20 particles with the Coulomb repulsion 1/r in a periodic 2D cell

20 identical classical particles lie in a periodic cell of area 20, which is a 1 : √2 rectangle. They and their images interact by v(r) = 1/r, in a uniform neutralizing background. Enclose e₀, the least value of the energy per particle e.

Bounds, including those on the frustration, are rounded outwards (lower ones down, upper ones up) after allowing for numerical error, which can move even a round value. Gaps come from the printed bounds.

The edges are 3.761, 5.318, and the wave exp(2πik·x) with indices (n₁ n₂) has k² = q/28.284, where q = 2n₁² + n₂². Take Ewald's split v = s + w with s = erfc(√π r)/r, and let a hat denote the Fourier transform. Then e = b + ½ Σ s(r) + ½ Σ m ŵ(k). The first sum is over a particle's partners and images, averaged over particles, and the second over k ≠ 0, with m = |Σ exp(2πik·x)|²/400. The constant is b = [−ŝ(0) − w(0)]/2 = −2. Both sums are nonnegative, so e₀ ≥ −2.0001.

A Bravais lattice fits if its reciprocal basis has integer indices with determinant ±20. The best found are:
basis | q | first three r (partners) | ½ Σ s | ½ Σ m ŵ | e, at most
(4 0) (2 5) | 32, 33 | 1.064 (2), 1.08 (4), 1.852 (4) | 0.019768373 | 0.019768373 | −1.960463254
(1 5) (4 0) | 27, 32 | 0.977 (2), 1.064 (2), 1.233 (2) | 0.0235203 | 0.0235203 | −1.95295
(0 5) (4 2) | 25, 36 | 0.94 (2), 1.128 (2), 1.204 (2) | 0.0259 | 0.0259 | −1.9482
(0 5) (4 1) | 25, 33 | 0.94 (2), 1.08 (2), 1.303 (2) | 0.0268 | 0.0268 | −1.9464
None of 304 numerical descents beats the first.

Following Delsarte and Yudin, move a function g(x) = Σ g_k cos(2πk·x)/20 from the first sum to the second. Both stay nonnegative if g lies below s summed over images and g_k ≥ −ŵ(k), and the bound rises by [g₀ − g(0)]/2. Linear programs find g, and Taylor bounds on boxes prove the inequality. Gaps are relative to the 0.0395 between b and the upper bound. Unused waves have g_k = 0, so their ½ Σ m ŵ is dropped, which is listed for the best trial on the same scale. The relaxed (dual) optimum can give an unused wave an impossible m ≤ −0.002, and the first with k² < 5.5 is named.
q up to | waves | lower bound | gap | dropped | violated | seconds
9 | 22 | −1.9949 | 87% | 50% | m(1 3) = −0.39 | 0.2
19 | 46 | −1.9817 | 54% | 50% | m(3 2) = −0.20 | 0.2
27 | 64 | −1.9806 | 51% | 50% | m(4 3) = −0.35 | 0.3
59 | 136 | −1.96046847 | 0.013% | under 0.1% | – | 1.4 (second of two passes)
89 | 202 | −1.96046844 | 0.013% | under 0.1% | – | 0.5
139 | 314 | −1.960463317 | 0.00016% | under 0.1% | – | 0.4 (second of two passes)
So −1.960463317 ≤ e₀ ≤ −1.960463254. The smallest gaps also reflect the solver's tolerance, which tightens from row to row.

Some waves of the best certificate, with m averaged over those related by symmetry (uncertified; 0 means zero within the solvers' tolerance):
indices | number | q | k | ŵ | ŵ + g_k | m, relaxed | m, trial
(0 1) | 2 | 1 | 0.188 | 3.39 | 3.42 | 0 | 0
(1 0) | 2 | 2 | 0.266 | 1.90 | 1.92 | 0 | 0
(1 1) | 4 | 3 | 0.326 | 1.27 | 1.29 | 0 | 0
(1 4) | 4 | 18 | 0.798 | 0.0571 | 0.0319 | 0 | 0
(3 1) | 4 | 19 | 0.820 | 0.0487 | 0.0263 | 0 | 0
(3 2) | 4 | 22 | 0.882 | 0.0307 | 0.00925 | 0 | 0
(2 4) | 4 | 24 | 0.921 | 0.0227 | 0.0039 | 0 | 0
(0 5) | 2 | 25 | 0.940 | 0.0196 | 0.0017 | 0 | 0
(1 5) | 4 | 27 | 0.977 | 0.0147 | 4.9×10⁻⁶ | 0 | 0
(3 3) | 4 | 27 | 0.977 | 0.0147 | 8.2×10⁻⁶ | 0 | 0
(4 0) | 2 | 32 | 1.064 | 0.00721 | 0 | 1 | 1
(2 5) | 4 | 33 | 1.080 | 0.00628 | 0 | 1 | 1
(4 1) | 4 | 33 | 1.080 | 0.00628 | 3.8×10⁻⁶ | 0 | 0
(3 4) | 4 | 34 | 1.096 | 0.00546 | 3.2×10⁻⁶ | 0 | 0
(0 6) | 2 | 36 | 1.128 | 0.00415 | 1.2×10⁻⁵ | 0 | 0
(4 2) | 4 | 36 | 1.128 | 0.00415 | 5.8×10⁻⁶ | 0 | 0
(1 6) | 4 | 38 | 1.159 | 0.00316 | 7.6×10⁻⁶ | 0 | 0
(4 3) | 4 | 41 | 1.204 | 0.00211 | 6.7×10⁻⁵ | 0 | 0
(3 5) | 4 | 43 | 1.233 | 0.00162 | 1.5×10⁻⁵ | 0 | 0
(2 6) | 4 | 44 | 1.247 | 0.00142 | 0.00024 | 0 | 0

The infinite triangular crystal has e = −1.960515789. This cell provably frustrates it, by between 5.24×10⁻⁵ and 5.26×10⁻⁵ per particle.